Two-electron density-matrix bounds for CNS with N–S at 3.2 Å, (5e, 4o)

The model geometry is linear, with these bond lengths in Å: N–S 1.61; C–N 1.19. From there N–S is set to 3.2 Å, the pieces moving rigidly. H is the Coulomb Hamiltonian of 5 electrons in the 4 natural orbitals of a ²B₂ CASSCF/cc-pVDZ solution, with 12 inner orbitals (8 a₁, 2 b₁, 2 b₂) kept full. This finite model is defined by its integrals in double precision, and its lower bounds say nothing about the continuum.

Orbitals (C2v labels; main atomic weights):
1 (b₁): S 3pπ
2 (a₁): nonbonding σ; S 3p 50%, C 2p 26%
3 (b₂): S 3pπ
4 (a₁): mixed σ; S 3p 50%, C 2p 26%

The determinant Φ with occupations |2210⟩ and unpaired spins up lies at −489.4762 hartree. E is H's lowest doublet eigenvalue, in millihartree (mEh) from there, and −E will be called the correlation energy. How closely does each positivity condition bound E, and what does it forbid?

Energy bounds are rounded outwards (lower ones down, upper ones up). The gaps and percentages that follow come from the printed numbers, and are rounded up where marked ≤.

⟨H⟩ is linear in the one- and two-electron density matrices (the moments), so its minimum under conditions that every state obeys is a lower bound, here certified in interval arithmetic. The minimizing moments are called the optimum. With annihilators a, occupations n = a†a and their total N, ⟨B†B⟩ ≥ 0 for any linear combination B of monomials aa (D), a†a† (Q) or a†a (G). With S_z = S = 1/2, the sum rules are ⟨X(N↑ − 3)⟩ = ⟨X(N↓ − 2)⟩ = ⟨XS₊⟩ = 0 for X = 1 or a†a. They fix 3 ↑↑, 6 ↑↓ and 1 ↓↓ electron pairs, and 0, 2 and 1 hole pairs. The 70 distinct moments fill blocks of these sizes.
operators | A₁ | A₂ | B₁ | B₂
D, Q, ΔS_z = 0 | 6 | 2 | 4 | 4
D, Q, ΔS_z = ±1 | 1 | 1 | 2 | 2
G, ΔS_z = 0 | 12 | 4 | 8 | 8
G, ΔS_z = ±1 | 6 | 2 | 4 | 4

H couples Φ by V = 222 mEh to a function with occupations |2012⟩ that lies Δ = 54 above it, so those two alone reach about Δ/2 − √(V² + Δ²/4) = −197. Full CI (5 ²B₂ functions) gives a state Ψ with the leading weights |2210⟩ 0.424, |2012⟩ 0.334, |2111⟩ 0.241 and occupations 2.000, 1.090, 1.000, 0.910. With such a weight, Φ may lie well above the Hartree–Fock determinant, which would make relative gaps look smaller. Ψ proves E ≤ −209.4513 and is numerically exact, so a lower bound's gap to that is its own slack.

In the ladder, Pauli caps each spin orbital at one electron. An eigenvalue is the least value of a condition's mean square over B with coefficients of norm 1, and the last column has those below −10⁻⁵ of the next two conditions, at each optimum.
conditions | E ≥ | gap | gap over −E | seconds | eigenvalues
D | −1182 | 972.5487 | 464% | 0.02 | Q −1.5, G −3.8
D+Pauli | −900 | 690.5487 | 330% | 0.03 | Q −1.0, G −2.7
DQ | −209.5201 | 0.0688 | 0.033% | 0.04 | G −0.0072
DG | −221.71 | 12.2587 | 5.9% | 0.05 | Q −0.088
DQG | −209.4514 | 0.0001 | ≤ 0.000048% | 0.07 | –

D alone lets orbital 3 [S 3pπ] hold 2.50 electrons, and Pauli closes 29% of the D gap.

The D+Pauli optimum violates Q, for example on orbital 3 [S 3pπ]. For B = a†₃↑a†₃↓, B†B = (1−n₃↑)(1−n₃↓) = 1 − n₃↑ − n₃↓ + n₃↑n₃↓ has the rounded mean 0.000 in Ψ, but −1.000 in that optimum. In all, Q closes 99.99% of the D+Pauli gap. Imposing this inequality alone gives E ≥ −886, or 2.0% of the gain from Q.

The DQ optimum violates G, for example on orbitals 2 [nonbonding σ], 3 [S 3pπ] and 4 [mixed σ]. Take B₁ = a†₃↑a₄↓ and B₂ = a†₃↑a₂↓.
rounded mean of | Ψ | DQ
B₁†B₁ = (1−n₃↑)n₄↓ = n₄↓ − n₃↑n₄↓ | 0.0000 | 0.0001
B₂†B₂ = n₂↓(1−n₃↑) = n₂↓ − n₂↓n₃↑ | 0.0000 | −0.0001
B₁†B₂ = (1 − n₃↑)a†₄↓a₂↓ | 0.0000 | 0.0020
The last column's −0.0001 for B₂ is already impossible, and the cross term makes it worse. For B = B₁ − B₂, ⟨B†B⟩ = 0.0001 − 0.0001 − 2×0.0020 = −0.0040, against 0.0000 in Ψ. In all, G closes 99.9% of the DQ gap. Imposing this 2×2 block alone gives E ≥ −209.5189, or 1.7% of the gain from G. All of G on these 3 orbitals gives E ≥ −209.4571, or 92% of that gain.

The DG optimum violates Q, for example on orbitals 1, 3 [S 3pπ]. Take B₁ = a†₁↑a†₁↓ and B₂ = a†₃↑a†₃↓.
rounded mean of | Ψ | DG
B₁†B₁ = (1−n₁↑)(1−n₁↓) = 1 − n₁↑ − n₁↓ + n₁↑n₁↓ | 0.000 | 0.046
B₂†B₂ = (1−n₃↑)(1−n₃↓) = 1 − n₃↑ − n₃↓ + n₃↑n₃↓ | 0.000 | −0.006
B₁†B₂ = a₁↓a₁↑a†₃↑a†₃↓ = a†₃↑a†₃↓a₁↓a₁↑ | 0.000 | −0.068
The last column's −0.006 for B₂ is already impossible, and the cross term makes it worse. For B = B₁ + B₂, ⟨B†B⟩ = 0.046 − 0.006 − 2×0.068 = −0.096, against 0.000 in Ψ. In all, Q closes 99.999% of the DG gap. Imposing this 2×2 block alone gives E ≥ −220.14, or 13% of the gain from Q. All of Q on these 2 orbitals gives E ≥ −220.14, or 13% of that gain.

The optima's moments, here and above, are uncertified. In this selection, n with no arrow counts both spins, and S is an orbital's spin.
rounded mean of | Ψ | DQG | DQ
n₁ | 2.000 | 2.000 | 1.988
n₂ | 1.090 | 1.090 | 1.095
n₃ | 1.000 | 1.000 | 1.012
n₄ | 0.910 | 0.910 | 0.905
a†₄↑a†₄↓a₂↓a₂↑ | −0.377 | −0.377 | −0.381
S₂·S₃ | −0.121 | −0.121 | −0.115
S₂·S₄ | 0.060 | 0.060 | 0.059

So −209.4514 ≤ E ≤ −209.4513.